Handy–Bessis bounds for a linear rotor in the potential 50 cos³θ − 25 cos⁶θ, with M = 2

A linear rigid rotor at an angle θ to a field has H = J² + V, with V = 50 cos³θ − 25 cos⁶θ, in units of its rotational constant. Its angular momentum about the field is M = 2, and J is not truncated. Bound the lowest level of this sector, E₀.

Bounds, including derived ones, are rounded outwards (lower ones down, upper ones up). Widths and widening factors come from the printed numbers, and keep two significant digits.

Let z = cos θ, with a prime for d/dz. The lowest state has no node, so μₜ = ∫zᵗ Gψ dz, with G = (1 − z²), are the moments of a positive measure. For a test function Gh, (H − E)Gh = GR with
  R = (z² − 1)h″ + 6zh′ + (−25z⁶ + 50z³ + 6 − E)h.
At E = E₀, ∫GRψ dz = 0. Taking h = zᵗ gives
  −25μₜ₊₆ + 50μₜ₊₃ + [(t + 2)(t + 3) − E]μₜ − t(t − 1)μₜ₋₂ = 0
With μ₀ = 1, in terms of E, μ₁, μ₂, μ₃, μ₄ and μ₅,
  μ₆ = 0.24 − 0.04E + 2μ₃
  μ₇ = 0.48μ₁ − 0.04Eμ₁ + 2μ₄
  μ₈ = −0.08 + 0.8μ₂ − 0.04Eμ₂ + 2μ₅
  μ₉ = 0.48 − 0.08E − 0.24μ₁ + 5.2μ₃ − 0.04Eμ₃

Their Hankel matrix must be positive, also when weighted by 1 − z². For instance,
  μ₄μ₆ − μ₅² = 0.24μ₄ − 0.04Eμ₄ + 2μ₃μ₄ − μ₅² ≥ 0
Where that fails, some h has R > 0, which the integral above forbids at E₀. At E = −16,
  h = z⁸ + z⁷ − 0.5z⁶ − 0.8z⁵ + 0.18z³ + 0.07z² + 0.023z + 0.0111
  h′ = 8z⁷ + 7z⁶ − 3z⁵ − 4z⁴ + 0.54z² + 0.14z + 0.023
  h″ = 56z⁶ + 42z⁵ − 15z⁴ − 16z³ + 1.08z + 0.14
  R = −25z¹⁴ − 25z¹³ + 12.5z¹² + 70z¹¹ + 50z¹⁰ − 29.5z⁹ + 84.25z⁸ + 105.425z⁷ − 91.2775z⁶ − 96.1z⁵ + 16.15z⁴ + 24.835z³ + 2.52z² − 0.436z + 0.1042
R is positive for −1 < z < 1, with minimum 0.0021 at z ≈ −0.798. As h > 0 too, the local energy E + R/h exceeds E, and E₀ > −16 (Barta).
At E = −6,
  h = −z⁶ + 10z⁵ + 4z⁴ − 0.4z² + 0.8z + 0.3
  h′ = −6z⁵ + 50z⁴ + 16z³ − 0.8z + 0.8
  h″ = −30z⁴ + 200z³ + 48z² − 0.8
  R = 25z¹² − 250z¹¹ − 100z¹⁰ − 50z⁹ + 510z⁸ + 180z⁷ − 85.5z⁶ + 600z⁵ + 262z⁴ − 185z³ − 58.4z² + 14.4z + 4.4
R is positive for −1 < z < 1, with minimum 0.069 at z ≈ −0.720. Here h changes sign at z ≈ −0.330. Kept only where h < 0, so that hR < 0, the test function is a trial state of energy below E, so E₀ < −6.
At E = −11,
  h = −z⁸ + 10z⁷ + 10z⁶ − z⁵ − 4.4z⁴ − 0.2z³ + 0.73z² + 0.43z + 0.112
  h′ = −8z⁷ + 70z⁶ + 60z⁵ − 5z⁴ − 17.6z³ − 0.6z² + 1.46z + 0.43
  h″ = −56z⁶ + 420z⁵ + 300z⁴ − 20z³ − 52.8z² − 1.2z + 1.46
  R = 25z¹⁴ − 250z¹³ − 250z¹² − 25z¹¹ + 610z¹⁰ + 505z⁹ − 189.25z⁸ + 779.25z⁷ + 873.2z⁶ − 450.5z⁵ − 511.7z⁴ + 17.4z³ + 75.43z² + 11.09z + 0.444
R is positive for −1 < z < 1, with minimum 0.011 at z ≈ −0.0827. Here h changes sign at z ≈ −0.378, so E₀ < −11.
The table has the best bounds found as more moments are used, each with an exactly checked h. Diagonalization guides the search for E. The interval's width is relative to the first excitation energy in this sector, E₁ − E₀ ≈ 18.8.

moments up to | matrix size | E₀ | width | seconds
z⁶ | 4 | [−69.4, 31.3] | 5.4 | 0.04
z⁸ | 5 | [−42.3, 6.5] | 2.6 | 0.04
z¹⁰ | 6 | [−28.6, 0.2] | 1.5 | 0.05
z¹² | 7 | [−20.0, −8.4] | 0.62 | 0.06
z¹⁴ | 8 | [−15.4, −11.8] | 0.19 | 0.05
z¹⁶ | 9 | [−13.7, −12.78] | 0.049 | 0.06
z²⁰ | 11 | [−13.116, −13.086] | 0.0016 | 0.1
z²⁴ | 13 | [−13.09918, −13.09853] | 3.5×10⁻⁵ | 0.2
z²⁸ | 15 | [−13.098824, −13.0988136] | 5.5×10⁻⁷ | 0.2
z³² | 17 | [−13.0988184, −13.0988181] | 1.6×10⁻⁸ | 0.3

With moments up to z¹⁶: leaving out the matrix weighted by 1 − z² widens the interval to [−161.9, −7.1], by a factor of 170.

Perturbation theory about the free rotor multiplies its lowest state by 1 + h₁ + h₂ + …, with
  h₁ = (−5775z + 750z² − 5775z³ + 875z⁴ + 1050z⁶)/2772
Its partial sums, of the terms as rounded, compare with the best bounds on E₀ as follows.

order | energy term | sum | (sum − nearer bound)/(E₁ − E₀)
0 and 1 | 1261/231 ≈ 5.46 | 5.46 | 0.99
2 | ≈ −7.36 | −1.90 | 0.60
3 | ≈ −5.83 | −7.73 | 0.29
4 | ≈ −12.98 | −20.71 | −0.40
5 | ≈ −15.20 | −35.91 | −1.2
6 | ≈ −14.06 | −49.97 | −2.0

Let E* be the lowest level for M = 3. With test functions (1 − z²)^(3/2) h,
  R = (z² − 1)h″ + 8zh′ + (−25z⁶ + 50z³ + 12 − E)h
  −25μₜ₊₆ + 50μₜ₊₃ + [(t + 3)(t + 4) − E]μₜ − t(t − 1)μₜ₋₂ = 0
  μ₆ = 0.48 − 0.04E + 2μ₃
  μ₇ = 0.8μ₁ − 0.04Eμ₁ + 2μ₄
  μ₈ = −0.08 + 1.2μ₂ − 0.04Eμ₂ + 2μ₅
At E = 8,
  h = −z⁶ + 20z⁵ − 10z⁴ − 3z² + 3.6z − 0.4
  h′ = −6z⁵ + 100z⁴ − 40z³ − 6z + 3.6
  h″ = −30z⁴ + 400z³ − 120z² − 6
  R = 25z¹² − 500z¹¹ + 250z¹⁰ − 50z⁹ + 1075z⁸ − 590z⁷ − 72z⁶ + 1130z⁵ − 270z⁴ − 420z³ + 54z² + 43.2z + 4.4
R is positive for −1 < z < 1, with minimum 0.29 at z ≈ −0.165. Here h changes sign at z ≈ 0.125, so E* < 8.
Moments up to z³² put E* in [3.6024161, 3.6024163], and E* − E₀ in [16.7012342, 16.7012347].